Raising a lower bound a few operators at a time: one S–O σ bond and one lone pair of sulfur trioxide

Sulfur trioxide (O₃S, SMILES O=S(=O)=O, with its heavy atoms numbered from the left). Bond lengths in Å: S–O3 1.42. We keep 4 electrons in 5 localized RHF/6-31G* orbitals, and freeze the other 36. Filled in the mean field: 1 = σ(S–O3), 2 = p(O3). Empty: 3 = σ*(S–O3), 4 = outer p(O3), 5 = outer σ(S–O3). Outer orbitals lie beyond the valence shells.

Let a_p and b_p remove an up and a down electron from orbital p, and E_pq = a_p†a_q + b_p†b_q. Then H = Σ h_pq E_pq + ½ Σ (pq|rs) (E_pq E_rs − δ_qr E_ps) is defined by these rounded integrals, with h_pq = h_qp and (pq|rs) = (qp|rs) = (rs|pq). Any others are set to zero. That can drop small repulsion integrals, apart from their mean field, which we add to h. With that and the rounding, this H is only a model of the active space. Energies are in millihartree.
h11 = −3357, h22 = −2556, h33 = −1722, h44 = −875, h55 = −571, h13 = 353, h15 = 239, h24 = 423, h35 = −326
(11|11) = 845, (11|22) = 645, (11|33) = 640, (11|44) = 530, (11|55) = 556, (22|22) = 719, (22|33) = 536, (22|44) = 601, (22|55) = 537, (33|33) = 549, (33|44) = 467, (33|55) = 477, (44|44) = 542, (44|55) = 470, (55|55) = 475
(12|12) = 69, (13|13) = 140, (14|14) = 17, (15|15) = 64, (23|23) = 28, (24|24) = 130, (25|25) = 35, (34|34) = 28, (35|35) = 97, (45|45) = 19
(11|13) = −95, (11|15) = −90, (11|24) = −134, (11|35) = 194, (22|13) = −140, (22|15) = −63, (22|24) = −171, (22|35) = 142, (33|13) = −67, (33|15) = −73, (33|24) = −112, (33|35) = 130, (44|13) = −112, (44|15) = −56, (44|24) = −132, (44|35) = 110, (55|13) = −101, (55|15) = −62, (55|24) = −96, (55|35) = 110
(12|14) = −16, (12|23) = −22, (12|25) = 23, (12|34) = 37, (12|45) = 26, (13|15) = 75, (13|24) = 87, (13|35) = −75, (14|23) = 20, (14|25) = 6, (14|34) = −14, (14|45) = −5, (15|24) = 58, (15|35) = −60, (23|25) = 3, (23|34) = −16, (23|45) = −8, (24|35) = −70, (25|34) = 8, (25|45) = 8, (34|45) = 15

E₀ is the lowest energy of this finite-basis H for N↑ = 2 up and N↓ = 2 down electrons. Write u_p = a_p†a_p and d_p = b_p†b_p for the occupations. ⟨H⟩ is linear in the moments, the expectation values of normal-ordered products, which make up the reduced density matrices (RDMs). As H is real, we can take the state to be real, so that a product and its adjoint have the same moment. We also average every state over exchanging up and down, so that ⟨d1⟩ = ⟨u1⟩ and so on. Minimizing ⟨H⟩ over all values of the moments that meet a chosen set of necessary conditions is a semidefinite program, and gives a lower bound (the variational 2-RDM method, or bootstrap).

The N-representability conditions that we impose are:
- Sum rules: ⟨(N↑ − 2)X⟩ = ⟨(N↓ − 2)X⟩ = 0, where X is 1, a_p†a_q or b_p†b_q.
- Box bounds: a product of occupations has a moment between 0 and 1, and any other moment is within ±0.5.
- ⟨A†A⟩ ≥ 0 for each single operator A that is a product of one or two creators or annihilators.
- The square O†O has ⟨O†O⟩ ≥ 0 for every real combination O of the operators in a chosen basis, so that their moment matrix ⟨A†B⟩ is positive semidefinite. It has a block for each way of changing N↑ and N↓, up to exchanging them: a†a (with b†b and 1), a†b, aa, ba, a†a†, a†b†, a and a†. Complete blocks give the P (pair), Q (hole pair) and G (particle–hole) conditions.

This H is small enough to diagonalize, so we do that first. To make a trial state, we take the main kets of the exact lowest state, and optimize and round their amplitudes. This trial state, which we don't normalize, gives an upper bound. In its kets, pq creates the singlet pair a_p†b_q† + a_q†b_p†, and pp creates a_p†b_p†.
ψ = 1000|11 22⟩ − 49|22 33⟩ − 43|11 44⟩ − 19|11 33⟩ − 19|13 24⟩ − 18|22 35⟩ − 11|15 24⟩ − 11|22 55⟩ − 10|11 55⟩ + 9|12 34⟩ − 4|22 44⟩ + 4|33 44⟩ − 3|15 22⟩ + 2|12 45⟩ + |35 44⟩
Its energy is U ≈ −7847.059, and its correlation energy, counted from its first ket, is 27. The orbitals hold 1.99, 1.99, 0.01, 0.01 and 0.00 electrons. By the gap we mean U minus the lower bound, and by a gain or loss a rise or fall of the lower bound. We also solve with complete blocks beforehand, and use that bound and E₀ to judge our progress and decide when to stop.

We start from 35 operators, and add 33 by a quick search that, after each solve, takes the candidate with the highest estimated gain per operator. That gives this basis:
Complete blocks: a†b, a†a†
Block a†a: a1†a2, a1†a3, a2†a3, a2†a4, a3†a1, a3†a4, a4†a2, a4†a5, a5†a1, a5†a4, b1†b2, b1†b3, b1†b5, b2†b4, b3†b1, b3†b4, b3†b5, b4†b2, b5†b1, b5†b3
Block aa: a2a1, a4a1, a3a2, a4a3, a5a4
Block ba: b1a1, b3a1, b5a1, b2a2, b4a2, b3a3, b2a4, b5a5
The bound is then −7851.45.

At each step we look for single operators or small groups that would rule out the current minimizer, and shortlist them, mainly by cheap estimates that use ψ. We try each candidate by solving again, and keep the one that raises the bound most per operator. Those that we show or work through are picked afterwards: the winner, and a sample that favours large gains and violations. Choices are made before rounding, and ties or very near ties are broken arbitrarily. Gains, losses and computed bounds follow from the rounded gaps, so a very small gain or loss shows as zero. Moments, matrix entries, weights and other diagnostics are each rounded from unrounded values, so they can disagree in the last digits, or show as zero when small. Numbers are computed in floating point unless they are called proved. Proved bounds are rounded outwards, and the windows between them come from the printed numbers, as do percentages. By the minimizer we mean the optimal moments, taken near their analytic centre if they aren't unique.

The dual solution is a certificate: it writes ⟨H⟩ as the bound plus nonnegative terms, such as weighted squares. A term's slack is its value in ψ, so the slacks add up to the gap and show where the bound, or ψ, falls short. In a tight certificate, an operator's square can therefore have a large weight only if the operator nearly annihilates ψ. A certificate's split into squares isn't unique, so squares that we quote in different places can come from different splits. If a square averages to −v at the minimizer, forcing it up to zero should raise the bound by about kv²/2, where k is its stiffness. A new operator often gains more than that, since it allows other squares too. One extra solve gives the stiffness of every square: 1/k = gᵀ(∇²Φ)⁻¹g, where g is the gradient of that average with respect to the independent moments, and Φ = −μ Σ log det is the interior-point solver's barrier, summed over the blocks and scalar inequalities, at the central path's point with μ = gap/200.

Step 1. The gap is 4.39. We try 31 candidates, and show 9.
Terms with most slack, taking at most one from each block: the square of a4†b5 + 0.91 a2†b1 + 0.25 a4†b3 − 0.21 a1†b2 + … with weight 500 has 0.9; the square of b4a2 + 0.89 b3a1 + 0.81 b5a1 − 0.17 b5a5 + … with weight 326 has 0.7.
add | lowest eigenvector of the enlarged matrix | eigenvalue −v | eigenvector's square in ψ | k | kv²/2 | gain
u1, d2, d4 | 0.5 b2†b4 − 0.4 b3†b5 − 0.4 u1 + 0.4 d2 + … | −0.00094 | 0.00067 | 520000 | 0.23 | 0.38
a1†a4, b1†b4 | 0.7 b1†b4 + 0.6 a1†a4 + 0.3 a2†a3 + 0.1 b1†b2 + … | −0.0019 | 0.00024 | 120000 | 0.22 | 0.25
a2†a1 | 0.7 a4†a5 + 0.5 a2†a3 + 0.4 a2†a1 + 0.2 a1†a2 + … | −0.00034 | 0.00041 | 600000 | 0.03 | 0.06
u5 | 0.8 a2†a4 + 0.4 u5 + 0.3 a1†a3 + 0.2 b1†b3 + … | −0.00026 | 0.00027 | 340000 | 0.01 | 0.06
b2†b5 | 0.7 b2†b5 + 0.4 b3†b4 + 0.3 a1†a2 + 0.3 b1†b2 + … | −0.00037 | 0.00025 | 240000 | 0.02 | 0.01
a5a2 | 0.7 a5a2 + 0.5 a5a4 + 0.4 a4a3 − 0.2 a3a2 + … | −0.00080 | 0.000027 | 290000 | 0.09 | 0.17
b5a3 | 0.8 b5a3 − 0.6 b5a5 + 0.2 b3a3 − 0.2 b4a2 + … | −0.00051 | 0.00019 | 900000 | 0.12 | 0.21
b4a4 | 0.7 b4a4 + 0.5 b3a3 + 0.5 b5a5 − 0.09 b3a1 + … | −0.0023 | 0.00044 | 62000 | 0.16 | 0.28
b3a5 | 0.8 b3a5 − 0.4 b5a5 − 0.3 b3a1 − 0.2 b2a4 + … | −0.00063 | 0.00036 | 300000 | 0.06 | 0.24
We keep b4a4, which takes a pair from outer p(O3). To see why b4a4 and b2a2 go together, note that b4a4|11 44⟩ = b2a2|11 22⟩. These kets have amplitudes −43 and 1000 in ψ, so they cancel in b4a4 + 0.043 b2a2. Its square averages to 0.000020 in ψ, against 0.0019 for b4a4 alone. The new certificate has b4a4 in the square of b2a4 − 0.94 b4a4 − 0.94 b4a2 − 0.15 b3a3 − 0.07 b2a2 + …, with weight 150, and its cross terms with b4a4 supply 42 of the coefficient 56 of ⟨a3†b3†b4a4⟩ in ⟨H⟩.

Step 2. The gap is 4.11. We try 34 candidates, and show 10.
(a) The minimizer has ⟨u1a3†a5⟩ = −0.0008 (0.0000 in ψ; coefficient 476 in ⟨H⟩, counting every term with this moment) and ⟨u2a3†a5⟩ = 0.0019 (0.0014 in ψ; coefficient 556 in ⟨H⟩). For A = b3†b5, B = d1, C = d2 and D = d4,
⟨A†A⟩ = ⟨u5⟩ − ⟨u3u5⟩ = 0.00097
⟨A†B⟩ = ⟨u1a3†a5⟩ = −0.00077, ⟨B†B⟩ = ⟨u1⟩ = 0.9945
⟨A†C⟩ = ⟨u2a3†a5⟩ = 0.00188, ⟨B†C⟩ = ⟨u1u2⟩ = 0.99053, ⟨C†C⟩ = ⟨u2⟩ = 0.9954
⟨A†D⟩ = ⟨u4a3†a5⟩ = 0.00019, ⟨B†D⟩ = ⟨u1u4⟩ = 0.00363, ⟨C†D⟩ = ⟨u2u4⟩ = 0, ⟨D†D⟩ = ⟨u4⟩ = 0.0042
So O = A + 0.4B − 0.4C − 0.4D has ⟨O†O⟩ = −0.00038, against 0.00043 in ψ.
Adding d1, d2 and d4 would give the enlarged matrix the lowest eigenvalue −0.00095, whose eigenvector's square has stiffness 600000, which suggests a gain of 0.27. They gain 0.54, and separately they gain 0.04, 0.03 and 0.04.
(b) The minimizer has ⟨a1†b4†b1a4⟩ = −0.0018 (−0.0004 in ψ; coefficient 34 in ⟨H⟩), ⟨u1u4⟩ = 0.0036 (0.0028 in ψ) and ⟨u4⟩ = 0.0042. For O = a1†a4 + b1†b4,
⟨O†O⟩ = 2[⟨u4⟩ − ⟨u1u4⟩] + 2⟨a1†b4†b1a4⟩ = 0.0012 − 0.0036 = −0.0024, against 0.00043 in ψ.
Adding a1†a4 and b1†b4 would give eigenvalue −0.0018 and stiffness 160000, so we expect 0.26. They gain 0.26, and separately they gain 0.01 and 0.13.
Gains from other candidates: u1 → 0.04; a1†a4 → 0.01; a1†a4, b1†b4 and b2†b3 → 0.39; a1†a5 → 0.12; d1 → 0.04; b1†b4 → 0.13; a5a2 → 0.16; b3a5 → 0.14.
We keep d1, d2 and d4. Note that d1|11 22⟩ = d2|11 22⟩. So this ket of ψ is annihilated by d1 − d2. Its square averages to 0.008 in ψ, against 1.0 for d1 alone. The new certificate has d2 in the square of b3†b5 − 0.64 b1†b3 − 0.45 d4 − 0.44 d2 + 0.44 d1 + …, with weight 778.

Step 3. The gap is 3.57. We try 30 candidates, and show 11.
Slack in each block or other part of the certificate, leaving out any that rounds to zero: box bounds 0.08, single operators 0.08, a†a 0.76, a†b 1.76, aa 0.01, ba 0.86, a†a† 0.02.
(a) The minimizer has ⟨a1†b3†b2a4⟩ = −0.0012 (−0.0004 in ψ; coefficient 80 in ⟨H⟩) and ⟨u1u4⟩ = 0.0036 (0.0028 in ψ). For A = b1†b4 and B = a2†a3,
⟨A†A⟩ = ⟨u4⟩ − ⟨u1u4⟩ = 0.0005
⟨A†B⟩ = ⟨a1†b3†b2a4⟩ = −0.00122, ⟨B†B⟩ = ⟨u3⟩ − ⟨u2u3⟩ = 0.0006
So O = A + 0.9B has ⟨O†O⟩ = −0.0012, against 0.00047 in ψ.
Adding b1†b4 would give eigenvalue −0.00071 and stiffness 720000, so we expect 0.18. It gains 0.24.
(b) For A = a1†b1† and B = a3†b3†,
⟨A†A⟩ = 1 − 2⟨u1⟩ + ⟨u1d1⟩ = 0.00231
⟨A†B⟩ = ⟨a1†b1†b3a3⟩ = −0.0530, ⟨B†B⟩ = 1 − 2⟨u3⟩ + ⟨u3d3⟩ = 0.99
So O = A + 0.05B has ⟨O†O⟩ = −0.00052, against 0.00079 in ψ.
Adding a1†b1† and a3†b3† would give eigenvalue −0.00052 and stiffness 220000, so we expect 0.03. They gain 0.03.
(c) The minimizer has ⟨a1†b4†b1a4⟩ = −0.0020 (−0.0004 in ψ; coefficient 34 in ⟨H⟩) and ⟨u1u4⟩ = 0.0036 (0.0028 in ψ). For A = a1†a4, B = b1†b4 and C = b2†b3,
⟨A†A⟩ = ⟨u4⟩ − ⟨u1u4⟩ = 0.0005
⟨A†B⟩ = ⟨a1†b4†b1a4⟩ = −0.0020, ⟨B†B⟩ = ⟨u4⟩ − ⟨u1u4⟩ = 0.0005
⟨A†C⟩ = ⟨a1†b3†b2a4⟩ = −0.0012, ⟨B†C⟩ = −⟨a1†a3†a4a2⟩ = 0, ⟨C†C⟩ = ⟨u3⟩ − ⟨u2u3⟩ = 0.001
So O = A + 0.9B + 0.5C has ⟨O†O⟩ = −0.0036, against 0.00034 in ψ.
Adding a1†a4, b1†b4 and b2†b3 would give eigenvalue −0.0023 and stiffness 140000, so we expect 0.37. They gain 0.44, and separately they gain 0.00, 0.24 and 0.01.
Gains from other candidates: u1 → 0.20; a1†a4 and b1†b4 → 0.32; a1†a4, b1†b4 and b3†b2 → 0.40; b2†b3 → 0.01; d3 → 0.09; d5 → 0.05; a5a2 → 0.02; b3a5 → 0.11.
We keep b1†b4, which moves an electron from outer p(O3) to σ(S–O3). Since b1†b4 takes an electron from the nearly empty outer p(O3), it nearly annihilates ψ, and its square averages to only 0.0006 there. The new certificate has b1†b4 in the square of b1†b4 + 0.91 a2†a3 − 0.16 b1†b2 − 0.03 a1†a2 + …, with weight 260, and its cross terms with b1†b4 supply −13 of the coefficient −64 of ⟨a1†b2†b1a4⟩ in ⟨H⟩.

Step 4. The gap is 3.33. We try 30 candidates, and show 9.
The minimizer has ⟨a1†a4†a5a2⟩ = −0.0016 (−0.0012 in ψ; coefficient −128 in ⟨H⟩) and ⟨u4u5⟩ = 0.00038 (0.00012 in ψ). For A = a4†a5, B = a2†a1 and C = b1†b2,
⟨A†A⟩ = ⟨u5⟩ − ⟨u4u5⟩ = 0.000665
⟨A†B⟩ = ⟨a1†a4†a5a2⟩ = −0.001598, ⟨B†B⟩ = ⟨u1⟩ − ⟨u1u2⟩ = 0.00368
⟨A†C⟩ = ⟨a1†b5†b4a2⟩ = −0.00052, ⟨B†C⟩ = ⟨a1†b1†b2a2⟩ = 0.00035, ⟨C†C⟩ = ⟨u2⟩ − ⟨u1u2⟩ = 0.0045
So O = A + 0.4B + 0.1C has ⟨O†O⟩ = −0.000056, against 0.00040 in ψ.
Adding a2†a1 would give eigenvalue −0.00030 and stiffness 1000000, so we expect 0.05. It gains 0.05.
Other candidates:
add | eigenvector | −v | in ψ | k | kv²/2 | gain
u1 | 0.6 b3†b5 − 0.5 d2 − 0.4 d4 + 0.4 u1 + … | −0.00051 | 0.00067 | 910000 | 0.12 | 0.24
u1, d3 | 0.6 d2 + 0.4 d4 − 0.4 u1 − 0.4 b1†b5 + … | −0.00078 | 0.00078 | 460000 | 0.14 | 0.31
a1†a4 | 0.7 b1†b4 + 0.6 a1†a4 + 0.3 a2†a3 + … | −0.0011 | 0.00017 | 130000 | 0.08 | 0.08
u2 | 0.7 b3†b5 + 0.4 d1 − 0.3 b1†b5 − 0.3 u2 + … | −0.00020 | 0.00040 | 1200000 | 0.02 | 0.06
u5 | 0.6 b3†b5 − 0.4 u5 + 0.3 a2†a4 − 0.3 d2 + … | −0.00021 | 0.00025 | 2200000 | 0.05 | 0.15
a5a2 | 0.9 a5a2 + 0.3 a4a1 − 0.3 a5a4 − 0.09 a3a2 + … | −0.00028 | 0.000049 | 440000 | 0.02 | 0.02
b3a5 | 0.7 b3a5 − 0.6 b4a4 − 0.3 b5a5 − 0.2 b2a4 + … | −0.00048 | 0.000056 | 390000 | 0.04 | 0.07
a1†b1†, a2†b2†, a3†b3† | 0.9 a1†b1† + 0.5 a2†b2† + 0.06 a3†b3† | −0.0013 | 0.0014 | 130000 | 0.11 | 0.12
We keep u1, which counts the up electrons in σ(S–O3). The new certificate has u1 in the square of b3†b5 − 0.58 d2 − 0.52 d4 + 0.22 b5†b3 + 0.22 u1 + …, with weight 628, and its cross terms with u1 supply 330 of the coefficient 776 of ⟨d1a3†a5⟩ in ⟨H⟩.

Step 5. The gap is 3.09. We try 31 candidates, and show 5.
The off-diagonal moments that lower the minimizer's energy most, relative to ψ, are ⟨d2a2†a4⟩ = 0.0036 (0.0001 in ψ; coefficient −684 in ⟨H⟩), ⟨d1a2†a4⟩ = 0.0032 (0.0000 in ψ; coefficient −536 in ⟨H⟩) and ⟨a1†b1†b3a3⟩ = −0.054 (−0.049 in ψ; coefficient 280 in ⟨H⟩).
Gains from some candidates: a1†a5 → 0.09; a2†a5 → 0.04; b2†b1 → 0.13; d3 → 0.07; b1a3 → 0.06.
A larger group can help where its members can't. So when progress is slow, we may also add many of a block's operators at once, and repeatedly drop those that the certificate needs least. Of the groups along the way that are small enough for one step (never over 14) and keep over 15% of the gain that the pruning starts with, we take the one that gains most per operator. Blocks that are hardly violated or lack fewer than four operators are left out. A dash means that the operators added gain too little to be worth pruning, or that pruning left no such group.
block | lowest eigenvalue if complete | missing operators | gain from all | group left by pruning | its gain | per operator
a†a | −0.0017 | 26 | 1.52 | a1†a4, a2†a1, b2†b5 | 0.47 | 0.16
aa | −0.00037 | 5 | 0.08 | – | – | –
ba | −0.00044 | 16 | 0.28 | – | – | –
a†b† | −0.0033 | 25 | 0.44 | a1†b1†, a2†b2†, a3†b3†, a4†b4†, a5†b5† | 0.33 | 0.066
We keep a1†a4, a2†a1 and b2†b5.

Step 6. The gap is 2.618. We try 29 candidates, and show 7.
Terms with most slack: the square of b3†b5 − 0.56 d2 − 0.5 d4 + 0.3 d1 + … with weight 782 has 0.5; the square of a3†b3 − 0.62 a3†b5 − 0.51 a5†b5 + 0.45 a4†b4 + … with weight 250 has 0.22.
(a) The minimizer has ⟨a2†b3†b2a3⟩ = −0.0014 (−0.0003 in ψ; coefficient 56 in ⟨H⟩), ⟨u2u3⟩ = 0.0039 (0.0035 in ψ), ⟨a2†b2†b3a3⟩ = −0.028 (−0.019 in ψ; coefficient 56 in ⟨H⟩), ⟨u2⟩ = 1.00 and ⟨u3⟩ = 0.0050. For O = a2†a3 + 0.8 b2†b3 + 0.03 b3†b2,
⟨O†O⟩ = 1.64[⟨u3⟩ − ⟨u2u3⟩] + 0.0009[⟨u2⟩ − ⟨u2u3⟩] + 1.6⟨a2†b3†b2a3⟩ + 0.06⟨a2†b2†b3a3⟩ = 0.00180 + 0.00090 − 0.00224 − 0.00168 = −0.00122, against 0.00055 in ψ.
Adding b2†b3 and b3†b2 would give eigenvalue −0.0012 and stiffness 390000, so we expect 0.28. They gain 0.263, and separately they gain 0.153 and 0.057.
(b) The minimizer has ⟨a1†b5†b1a5⟩ = −0.0001 (0.0003 in ψ; coefficient 128 in ⟨H⟩) and ⟨a1†a2†a5a4⟩ = 0.017 (0.011 in ψ; coefficient −208 in ⟨H⟩). For A = a1†a5, B = b1†b5, C = a4†a2 and D = b4†b2,
⟨A†A⟩ = ⟨u5⟩ − ⟨u1u5⟩ = 0.000938
⟨A†B⟩ = ⟨a1†b5†b1a5⟩ = −0.000059, ⟨B†B⟩ = ⟨u5⟩ − ⟨u1u5⟩ = 0.000938
⟨A†C⟩ = −⟨a1†a2†a5a4⟩ = −0.0165, ⟨B†C⟩ = ⟨a1†b2†b4a5⟩ = −0.0141, ⟨C†C⟩ = ⟨u2⟩ − ⟨u2u4⟩ = 1.00
⟨A†D⟩ = ⟨a1†b2†b4a5⟩ = −0.0141, ⟨B†D⟩ = −⟨a1†a2†a5a4⟩ = −0.0165, ⟨C†D⟩ = ⟨a2†b4†b2a4⟩ = 0.001, ⟨D†D⟩ = ⟨u2⟩ − ⟨u2u4⟩ = 1.00
So O = A + B + 0.03C + 0.03D has ⟨O†O⟩ = −0.00011, against 0.0010 in ψ.
Adding a1†a5 would give eigenvalue −0.00051 and stiffness 420000, so we expect 0.055. It gains 0.094.
Gains from other candidates: a3†a2 and b2†b3 → 0.262; b2†b3 → 0.153; b3†b2 → 0.057; a5a2 → 0.040; b3a5 → 0.055.
We keep b2†b3, which moves an electron from σ*(S–O3) to p(O3). Since b2†b3 puts an electron into the nearly full p(O3), it nearly annihilates ψ, and its square averages to only 0.0008 there. The new certificate has b2†b3 in the square of b2†b5 + 0.96 a1†a4 + 0.78 b1†b4 + 0.69 b2†b3 + …, with weight 157.

Step 7. The gap is 2.465. We try 30 candidates.
Slack by part: box bounds 0.05, single operators 0.05, a†a 1.20, a†b 0.85, aa 0.01, ba 0.29, a†a† 0.02.
As a check, we then solve for each operator not yet in block a†a, with these gains: the constant → 0.073; a1†a5 → 0.113; u2 → 0.032; a2†a5 → 0.056; a3†a2 → 0.109; u3 → 0.039; a3†a5 → 0.057; a4†a1 → 0.026; a4†a3 → 0.010; u4 → 0.014; a5†a2 → 0.026; a5†a3 → 0.056; u5 → 0.088; b2†b1 → 0.102; b3†b2 → 0.110; d3 → 0.069; b4†b1 → 0.008; b4†b3 → 0.022; b4†b5 → 0.086; b5†b2 → 0.035; b5†b4 → 0.129; d5 → 0.039.
And for each not yet in block aa: a3a1 → 0.000; a5a1 → 0.000; a4a2 → 0.000; a5a2 → 0.034; a5a3 → 0.000.
And for each not yet in block ba: b2a1 → 0.000; b4a1 → 0.000; b1a2 → 0.000; b3a2 → 0.000; b5a2 → 0.000; b1a3 → 0.049; b2a3 → 0.000; b4a3 → 0.000; b5a3 → 0.048; b1a4 → 0.000; b3a4 → 0.000; b5a4 → 0.000; b1a5 → 0.037; b2a5 → 0.000; b3a5 → 0.050; b4a5 → 0.000.
The best of these is also the best of our candidates. We keep b5†b4, which moves an electron from outer p(O3) to outer σ(S–O3). The new certificate has b5†b4 in the square of b3†b4 + 0.88 b1†b2 + 0.82 a3†a4 + 0.47 b5†b4 + 0.42 a2†a1 + …, with weight 181, and its cross terms with b5†b4 supply 71 of the coefficient 104 of ⟨a1†b5†b4a2⟩ in ⟨H⟩.

Step 8. The gap is 2.336. We try 30 candidates, and show 7.
add | eigenvector | −v | in ψ | k | kv²/2 | gain
a1†a5 | 0.7 a1†a5 + 0.6 b1†b5 − 0.3 b3†b5 + 0.2 d4 + … | −0.00054 | 0.000083 | 460000 | 0.067 | 0.104
a3†a2 | 0.7 b2†b3 + 0.5 a2†a3 + 0.4 b1†b4 + 0.03 a3†a2 + … | −0.00048 | 0.00025 | 510000 | 0.059 | 0.101
a3†a5 | 0.5 a3†a5 + 0.4 b1†b3 + 0.4 b3†b5 − 0.4 d2 + … | −0.00015 | 0.00023 | 2300000 | 0.026 | 0.061
b3†b2 | 0.7 a2†a3 + 0.5 b2†b3 + 0.4 a1†a4 + 0.03 b3†b2 + … | −0.00051 | 0.00023 | 550000 | 0.072 | 0.110
d3 | 0.8 b1†b5 + 0.3 a2†a4 + 0.3 d3 − 0.3 d2 + … | −0.00027 | 0.00028 | 800000 | 0.029 | 0.078
a3a1, a4a2 | 0.9 a4a2 + 0.4 a3a1 | −0.00016 | 0.000003 | 2400000 | 0.031 | 0.075
a1†b1†, a2†b2†, a3†b3† | 0.9 a1†b1† + 0.5 a2†b2† + 0.06 a3†b3† | −0.0011 | 0.0015 | 110000 | 0.067 | 0.076
We keep b3†b2, which moves an electron from p(O3) to σ*(S–O3). Note that a2†a3|11 33⟩ = b3†b2|11 22⟩. These kets have amplitudes −19 and 1000 in ψ, so they cancel in a2†a3 + 0.019 b3†b2. Its square averages to 0.00045 in ψ, against 0.00081 for a2†a3 alone.

Step 9. The gap is 2.226. We try 30 candidates, and show 8.
(a) The minimizer has ⟨u1u3⟩ = 0.0005, ⟨u2u4⟩ = 0 and ⟨a1†a3†a4a2⟩ = −0.00034. For O = a4a2 + 0.5 a3a1,
⟨O†O⟩ = ⟨u2u4⟩ + 0.25⟨u1u3⟩ + ⟨a1†a3†a4a2⟩ = 0.00000 + 0.00013 − 0.00034 = −0.00021, against 0.000004 in ψ.
Adding a3a1 and a4a2 would give eigenvalue −0.00018 and stiffness 2600000, so we expect 0.042. They gain 0.090, though neither helps alone.
(b) The minimizer has ⟨a1†b5†b1a5⟩ = −0.00005 (0.00029 in ψ; coefficient 128 in ⟨H⟩). For A = a1†a5, B = b1†b5, C = a1†a3 and D = b1†b3,
⟨A†A⟩ = ⟨u5⟩ − ⟨u1u5⟩ = 0.00094
⟨A†B⟩ = ⟨a1†b5†b1a5⟩ = −0.00005, ⟨B†B⟩ = ⟨u5⟩ − ⟨u1u5⟩ = 0.00094
⟨A†C⟩ = ⟨a3†a5⟩ − ⟨u1a3†a5⟩ = 0.00177, ⟨B†C⟩ = ⟨a1†b3†b1a5⟩ = 0.00063, ⟨C†C⟩ = ⟨u3⟩ − ⟨u1u3⟩ = 0.0043
⟨A†D⟩ = ⟨a1†b3†b1a5⟩ = 0.00063, ⟨B†D⟩ = ⟨a3†a5⟩ − ⟨u1a3†a5⟩ = 0.00177, ⟨C†D⟩ = ⟨a1†b3†b1a3⟩ = 0.00085, ⟨D†D⟩ = ⟨u3⟩ − ⟨u1u3⟩ = 0.0043
So O = A + B − 0.4C − 0.4D has ⟨O†O⟩ = −0.00041, against 0.00012 in ψ.
Adding a1†a5 would give eigenvalue −0.00055 and stiffness 490000, so we expect 0.074. It gains 0.113.
Gains from other candidates: a3†a2 → 0.023; a5†a2 and b4†b1 → 0.096; b1a3 → 0.108; b5a3 → 0.030; b1a5 → 0.087; b3a5 → 0.040.
We keep a1†a5, which moves an electron from outer σ(S–O3) to σ(S–O3).

Step 10. The gap is 2.113. We try 30 candidates, and show 7.
add | eigenvector | −v | in ψ | k | kv²/2 | gain
a3†a5 | 0.6 a3†a5 − 0.4 d2 + 0.4 b3†b5 − 0.3 d4 + … | −0.00026 | 0.00023 | 2400000 | 0.081 | 0.158
b4†b1 | 0.6 a2†a3 − 0.4 b2†b5 + 0.3 a1†a4 + 0.014 b4†b1 + … | −0.000057 | 0.00034 | 1000000 | 0.002 | 0.009
d5 | 0.8 b1†b3 + 0.4 d5 + 0.4 b2†b4 − 0.2 b5†b3 + … | −0.00013 | 0.000082 | 770000 | 0.007 | 0.033
a3a1, a4a2 | 0.9 a4a2 + 0.4 a3a1 | −0.00016 | 0.000003 | 2800000 | 0.036 | 0.081
a5a2 | 0.8 a5a2 + 0.5 a5a4 − 0.3 a4a3 − 0.3 a3a2 + … | −0.00015 | 0.000015 | 210000 | 0.002 | 0.021
b1a3 | 0.6 b4a2 − 0.5 b2a4 − 0.4 b1a3 + 0.3 b5a1 + … | −0.00024 | 0.000030 | 2000000 | 0.058 | 0.107
a1†b1†, a2†b2†, a3†b3† | 0.9 a1†b1† + 0.5 a2†b2† + 0.06 a3†b3† | −0.0011 | 0.0014 | 120000 | 0.073 | 0.075
We keep a3†a5, which moves an electron from outer σ(S–O3) to σ*(S–O3). The new certificate has a3†a5 in the square of a3†a5 + 0.84 a2†a4 − 0.79 d2 + 0.57 u1 + …, with weight 264, and its cross terms with a3†a5 supply 303 of the coefficient 476 of ⟨u1a3†a5⟩ in ⟨H⟩.

Step 11. The gap is 1.955. We try 30 candidates, and show 13.
(a) The minimizer has ⟨a1†b3†b4a2⟩ = −0.00089 (−0.00064 in ψ; coefficient 148 in ⟨H⟩), ⟨u1d3⟩ = 0.00122 (0.00149 in ψ), ⟨u2d4⟩ = 0.00130, ⟨a1†b3†b1a3⟩ = 0.00085, ⟨a1†b3†b2a4⟩ = −0.00050 and ⟨a2†b4†b2a4⟩ = 0.00120. For O = b4a2 − b2a4 + 0.7 b3a1 − 0.7 b1a3,
⟨O†O⟩ = 2⟨u2d4⟩ + 0.98⟨u1d3⟩ − 2⟨a2†b4†b2a4⟩ + 2.8⟨a1†b3†b4a2⟩ − 2.8⟨a1†b3†b2a4⟩ − 0.98⟨a1†b3†b1a3⟩ = 0.00260 + 0.00120 − 0.00240 − 0.00249 + 0.00140 − 0.00083 = −0.00052, against 0.000055 in ψ.
Adding b1a3 would give eigenvalue −0.00024 and stiffness 2200000, so we expect 0.063. It gains 0.125.
(b) The minimizer has ⟨a2†b2†b4a4⟩ = −0.047 (−0.043 in ψ; coefficient 260 in ⟨H⟩) and ⟨a2†b2†b3a3⟩ = −0.025 (−0.019 in ψ; coefficient 56 in ⟨H⟩). For A = a2†b2†, B = a4†b4† and C = a3†b3†,
⟨A†A⟩ = 1 − 2⟨u2⟩ + ⟨u2d2⟩ = 0.00216
⟨A†B⟩ = ⟨a2†b2†b4a4⟩ = −0.0473, ⟨B†B⟩ = 1 − 2⟨u4⟩ + ⟨u4d4⟩ = 1.00
⟨A†C⟩ = ⟨a2†b2†b3a3⟩ = −0.025, ⟨B†C⟩ = ⟨a3†b3†b4a4⟩ = 0.00, ⟨C†C⟩ = 1 − 2⟨u3⟩ + ⟨u3d3⟩ = 0.99
So O = A + 0.05B + 0.03C has ⟨O†O⟩ = −0.00068, against 0.00028 in ψ.
Adding a2†b2†, a3†b3† and a4†b4† would give eigenvalue −0.00071 and stiffness 290000, so we expect 0.073. They gain 0.093.
Gains from other candidates: a2†a5, a4†a1 and b5†b2 → 0.184; a3†a2, a5†a2 and b4†b1 → 0.151; a4†a1 → 0.026; a5†a2 → 0.015; b2†b1 → 0.057; b4†b1 → 0.007; b5†b2 → 0.022; a3a1 and a4a2 → 0.072; a5a2 → 0.027; b1a5 → 0.113; b3a5 → 0.024.
We keep b1a3, which takes a pair from σ(S–O3) and σ*(S–O3).

Step 12. The gap is 1.830. We try 29 candidates, and show 11.
Slack by part: box bounds 0.04, single operators 0.04, a†a 0.82, a†b 0.73, aa 0.01, ba 0.15, a†a† 0.04.
Terms with most slack: the square of a4†b5 + 0.46 a2†b1 − 0.39 a3†b4 − 0.33 a1†b2 + … with weight 373 has 0.28; the square of b3†b5 + 0.95 a3†a5 − 0.86 d2 − 0.79 d4 + … with weight 232 has 0.25; the square of b5a5 + 0.64 b3a3 + 0.44 b4a4 + 0.06 b2a2 + … with weight 368 has 0.13.
(a) The minimizer has ⟨a1†b1†b2a2⟩ = 0 (0.0012 in ψ; coefficient 138 in ⟨H⟩) and ⟨a2†b2†b3a3⟩ = −0.026 (−0.019 in ψ; coefficient 56 in ⟨H⟩). For A = a2†b2†, B = a1†b1†, C = a3†b3† and D = a4†b4†,
⟨A†A⟩ = 1 − 2⟨u2⟩ + ⟨u2d2⟩ = 0.0024
⟨A†B⟩ = ⟨a1†b1†b2a2⟩ = 0, ⟨B†B⟩ = 1 − 2⟨u1⟩ + ⟨u1d1⟩ = 0.0029
⟨A†C⟩ = ⟨a2†b2†b3a3⟩ = −0.026, ⟨B†C⟩ = ⟨a1†b1†b3a3⟩ = −0.055, ⟨C†C⟩ = 1 − 2⟨u3⟩ + ⟨u3d3⟩ = 0.99
⟨A†D⟩ = ⟨a2†b2†b4a4⟩ = −0.047, ⟨B†D⟩ = ⟨a1†b1†b4a4⟩ = −0.012, ⟨C†D⟩ = ⟨a3†b3†b4a4⟩ = 0.00, ⟨D†D⟩ = 1 − 2⟨u4⟩ + ⟨u4d4⟩ = 1.00
So O = A + 0.9B + 0.1C + 0.06D has ⟨O†O⟩ = −0.0038, against 0.0025 in ψ.
Adding a1†b1†, a2†b2†, a3†b3† and a4†b4† would give eigenvalue −0.0024 and stiffness 100000, so we expect 0.29. They gain 0.301.
(b) The minimizer has ⟨a1†b1†b2a2⟩ = 0 (0.0012 in ψ; coefficient 138 in ⟨H⟩) and ⟨a1†b1†b3a3⟩ = −0.055 (−0.049 in ψ; coefficient 280 in ⟨H⟩). For A = a1†b1†, B = a2†b2† and C = a3†b3†,
⟨A†A⟩ = 1 − 2⟨u1⟩ + ⟨u1d1⟩ = 0.0029
⟨A†B⟩ = ⟨a1†b1†b2a2⟩ = 0, ⟨B†B⟩ = 1 − 2⟨u2⟩ + ⟨u2d2⟩ = 0.0024
⟨A†C⟩ = ⟨a1†b1†b3a3⟩ = −0.055, ⟨B†C⟩ = ⟨a2†b2†b3a3⟩ = −0.026, ⟨C†C⟩ = 1 − 2⟨u3⟩ + ⟨u3d3⟩ = 0.99
So O = A + 0.6B + 0.07C has ⟨O†O⟩ = −0.0013, against 0.0019 in ψ.
Adding a1†b1†, a2†b2† and a3†b3† would give eigenvalue −0.00089 and stiffness 140000, so we expect 0.055. They gain 0.059.
Gains from other candidates: a2†a5, a4†a1 and b5†b2 → 0.112; a3†a2, a5†a2 and b4†b1 → 0.086; u3 → 0.025; a4†a1 → 0.004; a4†a3 → 0.017; b2†b1 → 0.041; a5a2 → 0.009; b4a1, b3a2 and b2a5 → 0.047; b5a2 and b1a4 → 0.025.
We keep a1†b1†, a2†b2†, a3†b3† and a4†b4†. Note that a2†b2†|11 44⟩ = a4†b4†|11 22⟩. These kets have amplitudes −43 and 1000 in ψ, so they cancel in a2†b2† + 0.043 a4†b4†. Its square averages to 0.00046 in ψ, against 0.0023 for a2†b2† alone. The new certificate has a4†b4† in the square of a2†b2† + 0.63 a1†b1† + 0.05 a3†b3† + 0.05 a4†b4†, with weight 185, and its cross terms with a4†b4† supply 11 of the coefficient 34 of ⟨a1†b1†b4a4⟩ in ⟨H⟩.

With 19 operators added, the bound is −7848.588 and the gap is 1.529. We stop here to keep the program small.

Gains from completing one block: a†a → 0.418; aa → 0.144; ba → 0.267; a†b† → 0.306.
Completing every block, which gives all of P, Q and G, would leave a gap of 0.444. Adding the T1 and T2 conditions as well, ⟨O†O + OO†⟩ ≥ 0 for every cubic O, would leave 0.065.

Call an orbital full if it holds over 1.5 electrons in ψ, empty if under 0.5, and otherwise half-full. This is what the bound loses when a whole class of operators is taken out of the basis, leaving aside the constant and any linear operators:
takes electrons from | puts them into | operators | loss
full | full | 10 | 254.1
empty | full | 17 | 645
full | empty | 13 | 506
empty | empty | 18 | 1101
full, full | – | 3 | 1.77
empty, full | – | 7 | 0.979
empty, empty | – | 5 | 2.21
– | full, full | 3 | 0.301
– | empty, full | 6 | 0.311
– | empty, empty | 5 | 0.308

A cheaper search takes the candidate with the highest score per operator at each step, without trying the others. Let −v be the lowest eigenvalue that the candidate's block would have at the minimizer, and s the average in ψ of that eigenvector's square. From the same start, each score picks up to 13 operators, and stops sooner if it finds no candidate that fits. These are its picks, and the gap after each:
By the violation v: b4a4 → 4.11; a1†a4 and b1†b4 → 3.85; a2†a5 → 3.62; a5a2 → 3.34; b2†b3 → 3.10; a1†b1†, a2†b2†, a3†b3† and a4†b4† → 2.603; a5†b5† → 2.386; b3a5 → 2.223; a2†a1 → 2.045.
By the relative violation v/(v + s): a5a2 → 4.22; a1†a5 → 4.13; b4a4 → 3.86; b3a5 → 3.73; b5a3 → 3.62; b1†b4 → 3.47; a1†a4 → 3.37; b2†b5 → 3.21; b2†b3 → 2.882; b1a3 → 2.699; d3 → 2.608; b1a5 → 2.515; b3†b2 → 2.349.
By their product v²/(v + s): b4a4 → 4.11; a1†a4 and b1†b4 → 3.85; a2†a5 → 3.62; a5a2 → 3.34; a1†b1†, a2†b2†, a3†b3† and a4†b4† → 2.890; b2†b3 → 2.603; a5†b5† → 2.386; b3a5 → 2.223; a1†a5 → 2.053.
The search above, which also added many operators at once and pruned them, left 2.113 after 13 operators.

The sum-of-squares certificate for the conditions that we chose, rounded to rational numbers and verified in exact arithmetic, proves E₀ ≥ −7848.588. These are some of its main squares:
weight | operator | slack
1105 | b1†b3 + 0.61 b1†b5 + 0.49 b2†b4 + 0.31 a1†a5 + … | 0.15
526 | b2†b4 + 0.72 a2†a4 − 0.48 a1†a3 − 0.37 b3†b5 + … | 0.11
494 | b5a5 + 0.38 b3a3 + 0.37 b4a4 − 0.24 b4a2 + … | 0.10
399 | a2†b4 + 0.56 a1†b3 + 0.27 a2†b2 + 0.21 a4†b4 + … | 0.03
190 | b3†b5 + 0.94 a3†a5 − 0.78 d4 − 0.76 d2 + … | 0.16
172 | a3†a4 + 0.97 a1†a2 + 0.97 b3†b4 + 0.95 b1†b2 + … | 0.09

With the trial state, we have proved −7848.588 ≤ E₀ ≤ −7847.059, a window of 1.529, or 5.7% of ψ's correlation energy. Our earlier diagonalization gave E₀ ≈ −7847.121, so the lower bound is off by 1.467 and the upper by 0.062.